Consistent marginals for the spin-1 XY bond-alternating chain with a field along x and a Dzyaloshinskii–Moriya term

Each cell n ∈ ℤ has spins aₙ and bₙ of length 1 (ħ = 1), and

H = Σₙ [−aˣₙbˣₙ − 0.25 aʸₙbʸₙ − 2 bˣₙaˣₙ₊₁ − 0.5 bʸₙaʸₙ₊₁ − aˣₙ − bˣₙ + 0.5 (aᶻₙbˣₙ − aˣₙbᶻₙ)].

Bound the ground-state energy per cell, e, by requiring a cluster's density matrix to look translation invariant.

Gaps and percentages come from the printed, rounded numbers, unless stated otherwise.

On the consecutive sites a₁, b₁, a₂, sharing each term equally among its copies gives

K = −aˣ₁bˣ₁ − (1/4) aʸ₁bʸ₁ − 2 bˣ₁aˣ₂ − (1/2) (bʸ₁aʸ₂ + aˣ₁ + aˣ₂) − bˣ₁ + (1/2) (aᶻ₁bˣ₁ − aˣ₁bᶻ₁),

whose translates add up to H. The lowest of the 27 levels of K is −5.12255. So e ≥ −5.1226 (bounds are verified and rounded outwards). Averaged over translations, the true state has the same reduced density matrix (marginal) on a₁ and a₂, and minimizing ⟨K⟩ under that condition raises the bound to −5.0748. To see what matters, each row below requires one more operator to have the same mean on all its copies in the cluster. Each was picked for its gain and simplicity, from up to 13 tried at that step.

operator | copies' means in the previous optimal density matrix | e ≥ | part of the full gain so far
aᶻₙ | −0.30, −0.01 | −5.0781 | 93%
aˣₙ | 0.992, 0.989 | −5.0750 | 99.6%

The multipliers of these conditions add terms that cancel between translates. Rounded, they give the certificate

K′ = −aˣ₁bˣ₁ − 0.25 aʸ₁bʸ₁ − 2 bˣ₁aˣ₂ − 0.5 bʸ₁aʸ₂ + 0.94 aˣ₁ − 1.94 aˣ₂ − bˣ₁ + 0.5 (aᶻ₁bˣ₁ − aˣ₁bᶻ₁) − 0.48 aᶻ₁ + 0.48 aᶻ₂.

The lowest of the 27 levels of K′ is −5.0753. So e ≥ −5.0753. The last row's −5.0750 uses the multipliers before rounding, and the full −5.0748 uses all the conditions, in separate certificates.

On a₁…b₂, equal shares give −5.09750, and equal marginals on a₁b₁ and a₂b₂ give −5.073739.

operator | copies' means in the previous optimal density matrix | e ≥ | part of the full gain so far | lost if only this row is dropped (from unrounded values)
aᶻₙ | −0.24, −0.08 | −5.08819 | 39% | 60%
aˣₙbˣₙ | 0.985, 0.961 | −5.07961 | 75% | 9%
(aˣₙ)² | 0.992, 0.988 | −5.07887 | 78% | 23%
aᶻₙbˣₙ − aˣₙbᶻₙ | −0.230, −0.259 | −5.07417 | 98% | 20%

Rounded, the multipliers of these conditions give

K″ = −1.49 aˣ₁bˣ₁ + 0.49 aˣ₂bˣ₂ − 0.125 aʸ₁bʸ₁ − 0.125 aʸ₂bʸ₂ − 2 bˣ₁aˣ₂ − 0.5 bʸ₁aʸ₂ − 0.5 aˣ₁ − 0.5 aˣ₂ − 0.5 bˣ₁ − 0.5 bˣ₂ + 0.5 (aᶻ₁bˣ₁ − aˣ₁bᶻ₁) − 0.49 aᶻ₁ + 0.49 aᶻ₂ + 2.01 (aˣ₁)² − 2.01 (aˣ₂)².

The lowest of the 81 levels of K″ is −5.074431. So e ≥ −5.07444. The last row's −5.07417 uses the multipliers before rounding, and the full −5.073739 uses all the conditions, in separate certificates.

Matrix-product states of bond dimension χ give e ≤ −5.073690 (χ = 2), −5.073707 (χ = 4) and −5.073708 (χ = 8 to 32). The best product state found has −5.061497, so the correlation energy is about 0.012211. The table's three lower bounds impose no condition, equal means for the terms of H, and equal marginals. The gap from the third to −5.073708 is given relative to the correlation energy.

best cluster tried of each length | states | no condition | terms of H | marginals | gap | time
a₁b₁a₂ | 27 | −5.1226 | −5.092 | −5.0748 | 8.9% | 0.3 s
a₁…b₂ | 81 | −5.09750 | −5.089 | −5.073739 | 0.25% | 0.1 s
a₁…a₃ | 243 | −5.097 | −5.07417 | −5.073710 | 0.016% | 1 s

Hence −5.073710 ≤ e ≤ −5.073708. The lower bound comes from the marginals on a₁…a₃, by a separate certificate that is not printed. On a₁…a₃, operators outside H close 99.6% of the gap left at −5.07417.

uncertified mean | optimum on 3 spins | on 5 | trial state
aˣₙbˣₙ | 0.982 | 0.981 | 0.981
aʸₙbʸₙ | 0.025 | 0.010 | 0.010
bˣₙaˣₙ₊₁ | 0.983 | 0.983 | 0.983
bʸₙaʸₙ₊₁ | 0.044 | 0.043 | 0.043
aˣₙ | 0.991 | 0.990 | 0.990
bˣₙ | 0.990 | 0.990 | 0.990
aᶻₙbˣₙ − aˣₙbᶻₙ | −0.236 | −0.242 | −0.242
aᶻₙ | −0.122 | −0.123 | −0.123

With coefficient g on O = aᶻₙbˣₙ − aˣₙbᶻₙ, equal marginals within a₁…a₃ and freshly optimized trial states with χ ≤ 16 give:

g | e ≥ | e ≤ | product state | gap | ⟨O⟩ at the optimum | in the trial state
0.25 | −5.028073 | −5.028070 | −5.015561 | 0.024% | −0.123 | −0.123
0.5 | −5.073710 | −5.073708 | −5.061497 | 0.016% | −0.242 | −0.242
0.75 | −5.148398 | −5.148396 | −5.135745 | 0.016% | −0.355 | −0.355
1 | −5.250246 | −5.250244 | −5.235361 | 0.013% | −0.459 | −0.459
1.5 | −5.525817 | −5.525809 | −5.497418 | 0.028% | −0.637 | −0.637